Bounds from closed walks for the Hubbard model on a two-dimensional net with four-rings, 10-rings and four sites per cell at n = 1

Spin-½ electrons move on an infinite two-dimensional lattice with sites A, B, C and D in each cell. Each cell's bonds, with the far end's cell offset in brackets, are of five types:
  α: A–B, A–B(1,1), with t = 1
  β: C–D, with t = 1
  γ: B–C(0,1), with t = 1
  δ: D–D(0,1), with t = 1
  ζ: B–D, with t = 2
Coordination numbers are 2 for A and C, and 4 for B and D.

  H = −Σ_bonds t T_ij + Σ_sites U d_i,

with T_ij = Σ_σ (c†_iσ c_jσ + h.c.), n_i = n_i↑ + n_i↓ and d_i = n_i↑ n_i↓. Here U = 8. There is n = 1 electron per site, and e is the ground-state energy per site. What do closed walks prove about e and ⟨d⟩?

Bounds are rounded outwards (lower ones down, upper ones up). Gaps come from the printed bounds, as does the percentage after “at least”, which is rounded down.

The Langer–Mattis bound. The lattice is bipartite, so averaging over particle–hole conjugation makes every ⟨n_iσ⟩ = ½. Then b_iσ = (2n_i,−σ − 1)c_iσ has {b, b†} = 1 and ⟨{c, b†}⟩ = 0, so c and b obey Pauli's principle as two orbitals would. Since d = (c†b + b†c)/4 + n_σ/2, H is quadratic in them apart from U/4 per site, and a level ε of the hopping matrix gives the block [[ε, 1], [1, 0]] for each spin. Filling the negative levels gives
  e ≥ 2 − avg √(ε² + 4),
where avg is the mean over that matrix's spectrum. The Fermi sea in a staggered magnetic field ±Δ has ⟨d_i⟩ = ¼ − m_i², m_i being its staggered shift of ⟨n_i↑⟩. With |U|m² ≥ 2Δm − Δ²/|U|,
  e ≤ 2 + Δ²/8 − avg √(ε² + Δ²).

At wave vector k the levels solve ε⁴ + (2 cos k₂)ε³ − (8 + 2 cos(k₁ + k₂))ε² − (2 cos k₁ + 2 cos k₂ + 2 cos(k₁ + 2k₂))ε + 2 + 2 cos(k₁ + k₂) = 0. Let w count the walks of j steps to each site, weighted by the product of their t. Then Σw², averaged over the start, is M_2j = avg ε^2j.
  From A, by j:
    1: 1 on B, B(1,1). Σw² = 2.
    2: 2 on A, D, D(1,1); 1 on A(−1,−1), C(0,1), A(1,1), C(1,2). Σw² = 16.
    3: 8 on B, B(1,1); 3 on D(0,1), D(1,2); 2 on D(0,−1), C, D(1,0), C(1,1); 1 on B(−1,−1), B(2,2). Σw² = 164.
    4: 23 on D, D(1,1); 16 on A; 11 on C(0,1), C(1,2); 9 on A(−1,−1), A(1,1); 6 on 4 sites; 3 on D(0,2), D(1,3); 2 on 6 sites; 1 on 4 sites. Σw² = 1908.
  From B, by j:
    1: 2 on D; 1 on A(−1,−1), A, C(0,1). Σw² = 7.
    2: 7 on B; 3 on D(0,1); 2 on D(0,−1), C; 1 on B(−1,−1), B(1,1). Σw² = 68.
    3: 21 on D; 10 on C(0,1); 8 on A(−1,−1), A; 6 on B(0,−1), B(0,1); 3 on D(0,2); 2 on D(−1,−1), D(0,−2), C(0,−1), D(1,1); 1 on A(−2,−2), C(−1,0), A(1,1), C(1,2). Σw² = 770.
    4: 68 on B; 46 on D(0,1); 37 on D(0,−1); 27 on C; 14 on B(−1,−1), B(1,1); 9 on C(0,2); 6 on 6 sites; 3 on 3 sites; 2 on 6 sites; 1 on B(−2,−2), B(2,2). Σw² = 9580.
  From C, by j:
    1: 1 on B(0,−1), D. Σw² = 2.
    2: 3 on D(0,−1); 2 on B, C; 1 on A(−1,−2), A(0,−1), D(0,1). Σw² = 20.
    3: 10 on B(0,−1), D; 3 on D(0,−2), C(0,−1), C(0,1); 2 on A(−1,−1), A, B(0,1); 1 on B(−1,−2), D(0,2), B(1,0). Σw² = 242.
    4: 36 on D(0,−1); 27 on B; 20 on C; 18 on D(0,1); 11 on A(−1,−2), A(0,−1); 9 on B(0,−2); 3 on D(0,−3), C(0,−2), C(0,2); 2 on D(−1,−2), B(−1,−1), A(−1,0), A(0,1), B(0,2), D(1,0), B(1,1); 1 on A(−2,−3), C(−1,−1), D(0,3), A(1,0), C(1,1). Σw² = 3132.
  From D, by j:
    1: 2 on B; 1 on D(0,−1), C, D(0,1). Σw² = 7.
    2: 7 on D; 3 on B(0,−1), C(0,1); 2 on A(−1,−1), A, B(0,1); 1 on D(0,−2), C(0,−1), D(0,2). Σw² = 82.
    3: 21 on B; 15 on D(0,−1), D(0,1); 10 on C; 3 on A(−1,−2), B(0,−2), A(0,−1), C(0,2); 2 on B(−1,−1), A(−1,0), A(0,1), B(0,2), B(1,1); 1 on D(0,−3), C(0,−2), D(0,3). Σw² = 1050.
    4: 82 on D; 46 on B(0,−1); 37 on B(0,1); 36 on C(0,1); 23 on 4 sites; 18 on C(0,−1); 4 on D(−1,−1), D(1,1); 3 on 6 sites; 2 on 9 sites; 1 on 3 sites. Σw² = 14070.
Carried on to j = 6, this gives M_2 = (2 + 7 + 2 + 7)/4 = 4.5, M_4 = (16 + 68 + 20 + 82)/4 = 46.5, M_6 = (164 + 770 + 242 + 1050)/4 = 556.5, M_8 = (1908 + 9580 + 3132 + 14070)/4 = 7172.5, M_10 = 96777 and M_12 = 1345747.5.

In x = ε², the square root has negative even derivatives and positive odd ones. So Gauss's quadrature overestimates its mean, and Radau's, with an extra node at x = 0, underestimates it.
  One Gauss node, at M_2: e ≥ 2 − √(4.5 + 4) ≥ −0.9155.
  One Radau node, at M_4/M_2 = 31/3 with weight M_2²/M_4 = 27/62, and Δ = 3.5: 2 + 1.53125 − (35/62) × 3.5 − (27/62)√(31/3 + 12.25) gives e ≤ −0.5140.
More nodes are zeros of the orthogonal polynomials P_(j+1) = εP_j − a_j P_(j−1), with a_j = 4.5, 35/6, 304/105, 7291/1330, ≈3.2406, ≈3.7841. Numbers marked ≈ are rounded from exact fractions, which the later steps use. An equation with ≈ has rounded coefficients, and the nodes solve the exact one. Each sum is of weight × square root, and its bound is certified from unrounded values.
  Gauss, to M_6: 35x² − 463x + 456 = 0 at 1.07170 and 12.15687; 0.69073 × 2.25204 + 0.30927 × 4.01956 ≈ 2.79868, so e ≥ −0.7987.
  Radau, to M_8, Δ = 3.5: 114x² − 2133x + 7943 = 0 at 5.13087 and 13.57966; 0.45896 × 3.50000 + 0.33699 × 4.16904 + 0.20405 × 5.08229 ≈ 4.04833, so e ≤ −0.5170.
  Gauss, to M_10: x³ − 21.951x² + 112.54x − 42.221 ≈ 0 at 0.40683, 7.27072 and 14.27359; 0.56031 × 2.09925 + 0.28616 × 3.35719 + 0.15353 × 4.27476 ≈ 2.79323, so e ≥ −0.7933.
  Radau, to M_12, Δ = 3.5: x³ − 25.735x² + 183.35x − 305.88 ≈ 0 at 2.40336, 8.69570 and 14.63619; 0.39561 × 3.50000 + 0.23942 × 3.82797 + 0.23857 × 4.57665 + 0.12640 × 5.18519 ≈ 4.04839, so e ≤ −0.5171.
Walks of 16, 24 or 32 steps give −0.7930 ≤ e ≤ −0.5171, in <0.1 s. By Radau's rule the lower formula is at most −0.7929.

Anderson's bound instead spreads one cell of H − μN over equivalent terms of an operator h on the sites A00 A11 B11 D11 C12 D12, numbered from 1, and takes its lowest level over all particle numbers. Sites are named by position, so B10 is site B of cell (1,0). The best weights, at μ = 4, round to
  h = −2(T_13 + T_23)/2 − T_56 − T_35 − T_46 − 2 T_34 + 8(d_1 + d_2)/2 + 8 d_3 + 8 d_5 + 7.6 d_4 + 0.4 d_6 − 4(n_1 + n_2)/2 − 4 n_3 − 4 n_5 − 3.8 n_4 − 0.2 n_6.
With 0, 1, 2, … electrons the lowest levels are about 0.00, −6.53, −11.62, −14.89, −16.84, −18.60, −19.218, −18.60, −16.84, −14.89, −11.62, −6.53, 0.00. The proved minimum gives e ≥ [−19.2184 + 4 × 4]/4 = −0.8046.
Below, U varies, and the best bounds' gap is relative to |upper bound|.
U | Langer–Mattis | cluster | upper bound | gap
2 | −1.3074 | −1.4622 | −1.1827 | 11%
4 | −1.0833 | −1.1791 | −0.8585 | 26%
8 | −0.7930 | −0.8046 | −0.5171 | 53%
16 | −0.4948 | −0.4661 | −0.2749 | 70%
32 | −0.2709 | −0.2461 | −0.1397 | 76%
The cluster is better at U = 16 and 32. At large U the two formulas tend to −9/|U| and −4.5/|U|.

At U = 8, a matrix-product state of bond dimension 120 on independent strips improves the upper bound to −0.5924, so at least 27% of the gap between the two 32-step bounds lies on the upper side. Thus −0.7930 ≤ e ≤ −0.5924. The lower bound comes from walks of 32 steps, by a separate certificate that is not shown. Since e is concave in U with slope ⟨d⟩, the chord to U = 16 gives ⟨d⟩ ≥ (−0.4661 + 0.5924)/8 ≥ 0.015, and that to U = 2 gives ⟨d⟩ ≤ (−0.5924 + 1.3074)/6 ≤ 0.120. Uncertified, the lower formula's slope is 0.056, and the best trial state has 0.055.